Band bottom of a rectangular array of antidots with plane group p2mg

A particle in the infinite continuum has H = −∇²/(4π²) + V. The cell is spanned by perpendicular vectors of lengths 1 and 1.25. With centres in fractional coordinates, V = 0.6 in discs of radius 0.23 centred at (1/4, 0.2) and (3/4, 0.8); and V = 0 elsewhere. Bound its least energy E₀.

Bounds are rounded outwards (lower ones down, upper ones up), and each term in a sum's upper bound is rounded up. Percentage widths come from the printed numbers.

The discs fill f = 2×π×0.23²/1.25 ≈ 0.2659 of the cell. So ⟨V⟩ ≈ 0.15954, its variance is σ² ≈ 0.07027, and 0 ≤ E₀ ≤ 0.1596. Wave vectors are listed in the reciprocal basis, so exp(2πi G·r) is periodic for integers G = (h, j), and |G|² = h² + 0.64j². The ground state is periodic, and every wave but the constant has kinetic energy t = |G|² ≥ 0.64. Temple's bound is ⟨V⟩ − σ²/(0.64 − ⟨V⟩) ≥ 0.013. Capping all those t at 0.64 lowers H to 0.64 + V minus 0.64 times the projector on the constant. So E is a lower bound if 0.64 + V − E is positive, with harmonic mean at least 0.64. At E = 0.0886 that mean is 1/(0.2659/1.1514 + 0.7341/0.5514) ≈ 0.64009.

The Fourier coefficients are V(G) = V f F S, where F = 2J₁(x)/x at x = 2π|G| × radius, and S is the mean of exp(−2πi G·r) over the centres. Let w sum |V(G)|² over a set of equivalent G, so that by Parseval the w total σ². Among the first shells, it vanishes for (1, 0). Off the constant, H ≥ t, so by the Schur complement any E below 0.64 with Σ w/(t − E) ≤ ⟨V⟩ − E is a lower bound. Try E = 0.1214, with F and w calculated from unrounded values:

G | count | t | x | F | S | w | w/(t − 0.1214) ≤
(0, 1) | 2 | 0.64 | 1.16 | 0.842 | 0.309 | 0.003446 | 0.00665
(1, 1) | 4 | 1.64 | 1.85 | 0.629 | −0.951 | 0.03641 | 0.02398
(0, 2) | 2 | 2.56 | 2.31 | 0.465 | −0.809 | 0.007206 | 0.00296
(1, 2) | 4 | 3.56 | 2.73 | 0.318 | −0.588 | 0.003554 | 0.00104
(2, 0) | 2 | 4 | 2.89 | 0.262 | −1 | 0.00350 | 0.00091
(2, 1) | 4 | 4.64 | 3.11 | 0.190 | −0.309 | 0.000351 | 0.00008
(0, 3) | 2 | 5.76 | 3.47 | 0.087 | −0.809 | 0.000251 | 0.00005

The remaining 0.01555, or 22% of σ², has t ≥ 6.56 and adds at most 0.00242. The total, 0.03809, is under ⟨V⟩ − E ≥ 0.03814, so E₀ ≥ 0.1214, which beats 0.0886.

Now keep all waves below t = Λ, and write [g] for a function's matrix in them. Schur's bound subtracts ([V²] − [V]²)/(Λ − E) from [V]. Capping the kinetic energy at Λ replaces [V] by [1/(Λ + V − E)]⁻¹ − Λ + E, since a positive g is at least [1/g]⁻¹. Either way, E is a lower bound if t plus that matrix has no eigenvalue below E.

waves | Λ | Ritz (upper) | Schur | capped | width/(⟨V⟩ − E₀) | time
1 | 0.640 | 0.160 | 0.042 | 0.088 | 248% | 3 ms
9 | 2.56 | 0.1342 | 0.1249 | 0.1257 | 29% | 3 ms
23 | 6.56 | 0.1311 | 0.1289 | 0.1290 | 7.2% | 3 ms
71 | 18.6 | 0.13059 | 0.13016 | 0.13016 | 1.5% | 9 ms
199 | 51.6 | 0.130486 | 0.130390 | 0.130390 | 0.33% | 46 ms
603 | 153 | 0.130460 | 0.130441 | 0.130441 | 0.065% | 0.6 s

So 0.130441 ≤ E₀ ≤ 0.130460. The table's percentages take ⟨V⟩ − E₀ as 0.02908. From 71 waves on, the width falls about as Λ^−1.5. The Ritz state has kinetic energy 0.025, and 18% of its weight in the discs, which fill 27%.

Second-order perturbation theory has Σw/t ≈ 0.00538 + 0.02220 + 0.00281 + 0.00100 + 0.00088 + 0.00008 + 0.00004, plus at most 0.00238. Its energy, in [0.1247, 0.1272], is provably too low.

At other strengths:

V scaled by | ⟨V⟩ | capped, one wave | E₀ from 199 waves
−1 | −0.1595 | −0.3002 | [−0.19629, −0.19614]
0.25 | 0.0399 | 0.0337 | [0.03787, 0.03789]
1 | 0.1595 | 0.0886 | [0.130390, 0.130486]
4 | 0.6382 | 0.1408 | [0.32103, 0.32193]